Order of two Bloch levels at Γ in a tetragonal lattice with space group P4₃2₁2

A particle in the infinite continuum has H = −∇² + V, with

V = 0.2 C₁ + 0.2 C₂
C₁ = sin x cos z − sin x sin z + sin y cos z + sin y sin z
C₂ = sin 2x sin y + sin x sin 2y

The coordinates are the phases bᵢ·r of the cell's reciprocal basis, so ∇² = ∂x² + ∂y² + 0.75∂z², with energies in units of ħ²b₁²/2m. Reciprocal vectors G = (h, j, l) have integer entries, and |G|² = h² + j² + 0.75l².

At Bloch vector k = (0, 0, 0), sector A is even under (x, y, z) → (−y, −x, −z + π), and odd under (y + π, −x + π, z + π/2). Sector B is even under (y + π, −x + π, z + π/2), and odd under (−x + π, y + π, −z + 3π/2). Bound their lowest levels, E_A and E_B, and Δ = E_B − E_A.

Bounds are rounded outwards (lower ones down, upper ones up), and each term in a sum's upper bound is rounded up. Percentages and bounds on Δ come from the printed numbers.

Term by term V ≥ −(0.2×4 + 0.2×2) = −1.2, and subdividing the cell proves V ≥ v = −0.647.

Sector A has symmetrized waves of kinetic energy 1, 1.75, 2, …, of which six are needed.

function | kinetic energy t | mean square
f₁ = cos x + cos y | 1 | 1
f₂ = sin x sin y | 2 | 1/4
f₃ = sin(x + y) cos z − sin(x − y) sin z | 2.75 | 1/2
f₄ = sin 2x cos z − sin 2x sin z + sin 2y cos z + sin 2y sin z | 4.75 | 1
f₅ = sin 2x sin 2y | 8 | 1/4
f₆ = sin 3x sin y + sin x sin 3y | 10 | 1/2

C₁f₁ = f₃ + (1/2) f₄
C₂f₁ = f₂ + f₅ + (1/2) f₆
Vf₁ = 0.2 f₂ + 0.2 f₃ + 0.1 f₄ + 0.2 f₅ + 0.1 f₆

So f₁ has energy θ = 1, and squared couplings (after normalization) w₂ = 0.2²/4 = 0.01, w₃ = 0.2²/2 = 0.02, w₄ = 0.1² = 0.01, w₅ = 0.2²/4 = 0.01 and w₆ = 0.1²/2 = 0.005. Orthogonal to f₁, H ≥ t + v ≥ 1.75 − 0.647 = 1.103. By the Schur complement, any E below 1.103 with Σ w/(t + v − E) ≤ θ − E is a lower bound. At E = 0.952 the sum is 0.01/0.401 + 0.02/1.151 + 0.01/3.151 + 0.01/6.401 + 0.005/8.401 ≤ 0.0250 + 0.0174 + 0.0032 + 0.0016 + 0.0006 = 0.0478, and θ − E = 0.048, so E_A ≥ 0.952. Temple's inequality, with variance Σw = 0.055 and the second level at least 1.103, gives 1 − 0.055/0.103 ≥ 0.466. V averages 0 in f₃, so f₁ + u f₃ has energy (1 + 0.2 u + 1.375 u²)/(1 + 0.5 u²), and u = −0.11 gives E_A ≤ 0.989.

Sector B starts at t = 1, 1.75, 2.75, …, of which four are needed.

function | t | mean square
g₁ = cos x − cos y | 1 | 1
g₂ = sin(x + y) sin z − sin(x − y) cos z | 2.75 | 1/2
g₃ = sin 2x cos z − sin 2x sin z − sin 2y cos z − sin 2y sin z | 4.75 | 1
g₄ = sin 3x sin y − sin x sin 3y | 10 | 1/2

C₁g₁ = g₂ + (1/2) g₃
C₂g₁ = (1/2) g₄
Vg₁ = 0.2 g₂ + 0.1 g₃ + 0.1 g₄

Here θ = 1, and w₂ = 0.2²/2 = 0.02, w₃ = 0.1² = 0.01 and w₄ = 0.1²/2 = 0.005. E must stay below 1.75 − 0.647 = 1.103. At E = 0.978 the sum is 0.02/1.125 + 0.01/3.125 + 0.005/8.375 ≤ 0.0178 + 0.0032 + 0.0006 = 0.0216, and θ − E = 0.022, so E_B ≥ 0.978. Temple's inequality, with variance Σw = 0.035, gives 1 − 0.035/0.103 ≥ 0.660. V averages 0 in g₂, so g₁ + u g₂ has energy (1 + 0.2 u + 1.375 u²)/(1 + 0.5 u²), and u = −0.11 gives E_B ≤ 0.989.

So far −0.011 ≤ Δ ≤ 0.037, which leaves the order open. Now let P project on a sector's n functions of least kinetic energy, listed above or not. Ritz's upper bound ignores the rest. Schur's lower bound keeps the couplings to them, but lowers V to −0.647 among them. Aronszajn's lowers W = V + 0.647 ≥ 0 to WP(PWP)⁻¹PW, and also bounds the second level, which Temple's inequality needs.

sector | n | Ritz (upper) | Schur | Aronszajn | Temple | (upper − best lower)/splitting | time
A | 1 | 1.000 | 0.952 | 0.955 | 0.466 | 366% | 5 ms
A | 3 | 0.990 | 0.965 | 0.967 | 0.915 | 187% | 5 ms
A | 7 | 0.9753 | 0.9728 | 0.9729 | 0.9508 | 20% | 6 ms
A | 16 | 0.97368 | 0.97305 | 0.97305 | 0.96558 | 5.1% | 7 ms
A | 36 | 0.97309603 | 0.97309530 | 0.97309530 | 0.97307688 | 0.0059% | 12 ms
A | 81 | 0.97309534 | 0.97309532 | 0.97309532 | 0.97309502 | 0.00016% | 44 ms
B | 1 | 1.000 | 0.978 | 0.979 | 0.660 | 171% | 5 ms
B | 3 | 0.9887 | 0.9847 | 0.9848 | 0.9683 | 32% | 5 ms
B | 7 | 0.98597 | 0.98533 | 0.98534 | 0.97902 | 5.1% | 10 ms
B | 16 | 0.98595 | 0.98534 | 0.98534 | 0.97916 | 5.0% | 10 ms
B | 38 | 0.98538178 | 0.98538129 | 0.98538129 | 0.98537123 | 0.0040% | 14 ms
B | 84 | 0.98538132 | 0.98538131 | 0.98538131 | 0.98538110 | 8.1×10⁻⁵% | 28 ms

Hence 0.01228597 ≤ Δ ≤ 0.01228600, and A is lower. Among all the levels at this k (uncertified), E_A is band 4 and E_B is band 5.

First-order perturbation theory gives Δ = 0, missing the splitting. Second order gives 1 − 0.01/1 − 0.02/1.75 − 0.01/3.75 − 0.01/7 − 0.005/9 ≈ 0.973921 for A, which is provably too high, by about 6.7% of |Δ|. For B it gives 1 − 0.02/1.75 − 0.01/3.75 − 0.005/9 ≈ 0.985349, which is provably too low, by about 0.26% of |Δ|.

Against E_A ≈ 0.973095, at n = 7 the Ritz value, 0.975238, is 0.002143 too high and the Schur bound, 0.972893, is 0.000202 too low. The omitted part of the state has mean kinetic energy 8.2 and mean potential −0.04 (uncertified), where the bound assumes −0.647. Giving every omitted function the least of their kinetic energies, 5, makes the Schur bound 0.970569, which multiplies its error by 13. Using the floor −1.2 instead makes the Schur bound 0.972672, which multiplies its error by 2.1.